Bound states of a network with six attractive vertices and two leads

The wires are AB, BE, GI, IJ of length 1; AC, BD, EF, EG, EH, FK, HI, HK, KL of length 2. Half-infinite leads start at J (two of them). A continuous ψ has the energy ∫ψ′² + Σαψ(vertex)², with α = −2 at A, D, F, G, H and L; α = 0 at B, C, E, I, J and K. Count the levels λ = −κ² below the continuum, and bound them.

Bounds on λ and κ are rounded outwards (lower ones down, upper ones up), and for the supersolution κ coth κℓ is rounded down and κ/sinh κℓ up. Percentages and factors come from the printed bounds, and are rounded up.

For given vertex values, named after the vertices, the least energy is approached with ψ linear on the wires and nearly constant on the leads:

−A²/2 + 5B²/2 + C²/2 − 3D²/2 + 5E²/2 − F² − G²/2 − H²/2 + 5I²/2 + J² + 3K²/2 − 3L²/2 − 2AB − AC − BD − 2BE − EF − EG − EH − FK − 2GI − HI − HK − 2IJ − KL
= (1/2)(C − A)² − (A + B)² − (3/2)(D + B/3)² + (11/3)(B − 3E/11)² + (J − I)² − (3/2)(L + K/3)² − (F + E/2 + K/2)² − (1/2)(G + E + 2I)² + (7/2)(I + 2E/7 − H/7)² + (829/308)(E − 110H/829 + 77K/829)² − (513/829)(H + 43K/57)² + (128/57)K².

With six negative squares, there are exactly six negative levels.

Cutting every wire at its midpoint lowers all levels, and forcing ψ = 0 at a vertex's neighbours raises the lowest. Either way, each attractive vertex is left at the centre of a star, whose κ solves one equation.

vertex | cut star | pinned star
A, G | κ[tanh(κ/2) + tanh(κ)] = 2, κ ≤ 1.362 | κ[coth(κ) + coth(2κ)] = 2, κ ≥ 0.742
D, L | κ[tanh(κ)] = 2, κ ≤ 2.066 | κ[coth(2κ)] = 2, κ ≥ 1.99
F | κ[2 tanh(κ)] = 2, κ ≤ 1.2 | κ[2 coth(2κ)] = 2, κ ≥ 0.957
H | κ[3 tanh(κ)] = 2, κ ≤ 0.92 | κ[3 coth(2κ)] = 2, κ ≥ 0.517

So −4.27 ≤ λ₁ ≤ −3.96.

For given vertex values, the least energy plus κ²∫ψ² is a quadratic form. Its matrix Q has the diagonal α + κ×(leads) + Σκ coth κℓ and the off-diagonals −κ/sinh κℓ. At κ = 2.01, (κ coth κℓ, κ/sinh κℓ) is (2.083, 0.549) for ℓ = 1; (2.011, 0.073) for ℓ = 2. Rounded down and applied to (1, 1, 1, 20, 1, 1, 1, 1, 1, 1, 1, 7), Q gives

A: 2.094×1 − 0.549×1 − 0.073×1 = 1.472
B: 6.177×1 − 0.549×(1 + 1) − 0.073×20 = 3.619
C: 2.011×1 − 0.073×1 = 1.938
D: 0.011×20 − 0.073×1 = 0.147
E: 8.116×1 − 0.549×1 − 0.073×(1 + 1 + 1) = 7.348
F: 2.022×1 − 0.073×(1 + 1) = 1.876
G: 2.094×1 − 0.073×1 − 0.549×1 = 1.472
H: 4.033×1 − 0.073×(1 + 1 + 1) = 3.814
I: 6.177×1 − 0.549×(1 + 1) − 0.073×1 = 5.006
J: 6.103×1 − 0.549×1 = 5.554
K: 6.033×1 − 0.073×(1 + 1 + 7) = 5.376
L: 0.011×7 − 0.073×1 = 0.004

Such a positive vector with no negative row (a supersolution) makes Q positive semidefinite, so λ₁ ≥ −4.0401. In general Q has one negative pivot for each level below −κ². Take the pivots from A to L.

At κ = 2 they are 2.08, 6.00, 2.00, 0.00045, 7.93, 2.00, 2.08, 4.00, 6.00, 6.02, 6.00, 0.00045, and at 1.999 the negative ones are D's −0.00055 and L's −0.00055, so −4.0000 ≤ λ₁, λ₂ ≤ −3.9960.
At κ = 0.99 they are 0.336, 1.47, 0.456, −1.06, 3.60, 0.035, 0.301, 1.05, 1.09, 2.62, 0.097, −1.77, and at 0.989 the negative ones are D's −1.1, K's −0.16 and L's −0.48, so −0.9801 ≤ λ₃ ≤ −0.9781.
At κ = 0.96 they are 0.292, 1.04, 0.027, −3.14, −1.81, 0.050, 0.296, 1.01, 0.999, 2.47, 0.378, −1.22, and at 0.959 the negative ones are D's −15, E's −4.1, K's −1.6 and L's −0.95, so −0.9216 ≤ λ₄ ≤ −0.9196.
At κ = 0.933 they are 0.253, 0.552, −1.23, −0.940, 4.98, −0.060, 0.241, 0.923, 0.272, 0.373, 2.58, −1.06, and at 0.932 the negative ones are C's −1.3, D's −0.94, F's −0.062, K's −6.4 and L's −1.0, so −0.8705 ≤ λ₅ ≤ −0.8686.
At κ = 0.573 they are −0.191, 7.61, 1.03, −1.33, 3.04, −0.650, −0.241, 0.066, 5.98, 2.10, −0.122, 0.048, and at 0.572 the negative ones are A's −0.19, D's −1.3, F's −0.65, G's −0.24, K's −0.22 and L's −0.55, so −0.3284 ≤ λ₆ ≤ −0.3271.

Against those upper bounds, κ² of the deepest cut stars overstates the binding energies by at most 6.9%, 6.9%, 90%, a factor of 2.1, 66% and a factor of 2.6, and the supersolution, with κ set just above the numerical ground state's, overstates the first by at most 1.2%.